An electron in a hard sphere with a square-planar field and a magnetic field

In atomic units and without spin, H = ½(p + A)² + 20(x⁴ − 6x²y² + y⁴), with A = 4(−y, x, 0), in the continuum ball r < 1, with ψ = 0 at its wall. Enclose E, the lowest level with L_z ≡ 3 mod 4 and even parity in z. Levels are counted within that sector.

Bounds are rounded outwards (lower ones and floors down, upper ones up). Gaps come from the printed numbers.

Split off U = 20(x⁴ − 6x²y² + y⁴) + 8(x² + y²), which is at least −20 in the ball. The rest, including 4L_z, separates, and local energies bound its first levels:
level | orbital (m) | at least | with U = −20
1 | 2p (−1) | 6.09 | −13.91
2 | 4f (−1) | 20.41 | 0.41
3 | 6h (−5) | 23.76 | 3.76
4 | 3p (−1) | 25.83 | 5.83
5 | 4f (3) | 36.41 | 16.41
6 | 6h (−1) | 39.76 | 19.76
7 | 8k (−5) | 47.94 | 27.94

Try f = r(1 − r)Y(1, −1), where Y(ℓ, m) are normalized spherical harmonics with Condon–Shortley signs.
  (x⁴ − 6x²y² + y⁴)Y(1, −1) = r⁴[−(8√210/315)Y(3, 3) + (4√2310/3465)Y(5, 3) + (4√462/231)Y(5, −5)], and ⟨r⁴⟩ = 7/33.
  (x² + y²)Y(1, −1) = r²[(4/5)Y(1, −1) − (2√14/35)Y(3, −1)], and ⟨r²⟩ = 5/12.
With ⟨½p²⟩ = 21/2, E ≤ 10.5 − 4 + 8/3 ≤ 9.17, and the variance is 48.47. Temple's bound E ≥ ⟨H⟩ − variance/(ρ − ⟨H⟩) needs a floor ρ under level 2 but above ⟨H⟩, and 0.41 is too low.

To raise it, replace U by sU − 20(1 − s), so that every level rises with s. A floor ρ for one level then stays valid at larger s. There, each negative root of (H − ρ)v = μ(H − ρ)²v in a basis gives a floor ρ + 1/μ for one of the levels below (Lehmann). With 168 polynomials, and each s chosen beforehand from their Ritz values:
s | floor used | new floors, from level 1 | seconds, given the matrices
0.35 | 27.94 for level 7 | −6.11, 8.07, 11.97, 13.82, 24.63, 27.51 | 0.01
0.45 | 27.51 for level 6 | −3.90, 10.23, 14.22, 16.19, 26.98 | 0.01
0.85 | 26.98 for level 5 | 4.91, 18.84, 22.89, 25.88 | 0.009
0.95 | 25.88 for level 4 | 7.10, 20.97, 25.01 | 0.009
1 | 25.01 for level 3 | 8.19, 22.04 | 0.008
With ρ = 22.04 as the floor for level 2, the single function f gives E ≥ 9.167 − 48.47/12.87 ≥ 5.4. Three orthogonal functions, each normalized, do better:
function | row of H | row of H² | coefficient
r(1 − r)Y(1, −1) | 9.167, 3.950, −1.956 | 132.501, 276.761, −125.061 | 20
r(1 − r)(r − 5/8)Y(1, −1) | 3.950, 31.231, −1.948 | 276.761, 1560.136, −201.794 | −4
r³(1 − r)Y(3, 3) | −1.956, −1.948, 43.603 | −125.061, −201.794, 2332.354 | 1
That mixture has ⟨H⟩ ≈ 3515.443/417 ≈ 8.430, ⟨H²⟩ ≈ 32625.082/417 ≈ 78.238 and variance 7.17, so 7.90 ≤ E ≤ 8.43.

Lehmann's lower bound is Temple's for the best mixture. Here it and Ritz's upper bound use polynomials in r, x, y and z that vanish at the wall, and Δ ≈ 13.8 is the distance to level 2.
degree | functions | Lehmann from 22.04 | Ritz | gap/Δ | seconds, given the matrices
2 | 1 | 5.4 | 9.2 | 0.28 | 0.003
3 | 2 | 7.84 | 8.49 | 0.047 | 0.003
4 | 5 | 8.01 | 8.35 | 0.025 | 0.003
5 | 8 | 8.16 | 8.33 | 0.012 | 0.003
6 | 14 | 8.171 | 8.241 | 0.0051 | 0.004
8 | 30 | 8.1959 | 8.2011 | 3.8e-4 | 0.004
10 | 55 | 8.19927 | 8.20018 | 6.6e-5 | 0.005
12 | 91 | 8.199674 | 8.199709 | 2.5e-6 | 0.008
15 | 168 | 8.1997013 | 8.1997048 | 2.5e-7 | 0.02
The first floor, 0.41, is below E itself.

The best function has ⟨x⁴ − 6x²y² + y⁴⟩ ≈ −0.0199 (f has 0) and ⟨x² + y²⟩ ≈ 0.282 (f has 0.333), and its largest weights are 0.9900 on Y(1, −1), 0.0064 on Y(5, −5), 0.0021 on Y(3, 3), 0.0014 on Y(3, −1) and 2.2e-5 on Y(9, −9) (uncertified).

Scaling the applied fields:
factor | steps in s | level 2's floor before | after | lower | upper
0.1 | 1 | 22.01 | 23.32 | 9.7167 | 9.7168
0.3 | 1 | 17.21 | 23.36 | 9.0892 | 9.0893
0.7 | 4 | 7.61 | 22.45 | 8.3444 | 8.3445
1 | 5 | 0.41 | 22.04 | 8.1997 | 8.1998
1.3 | 7 | −8.24 | 21.41 | 8.3579 | 8.3580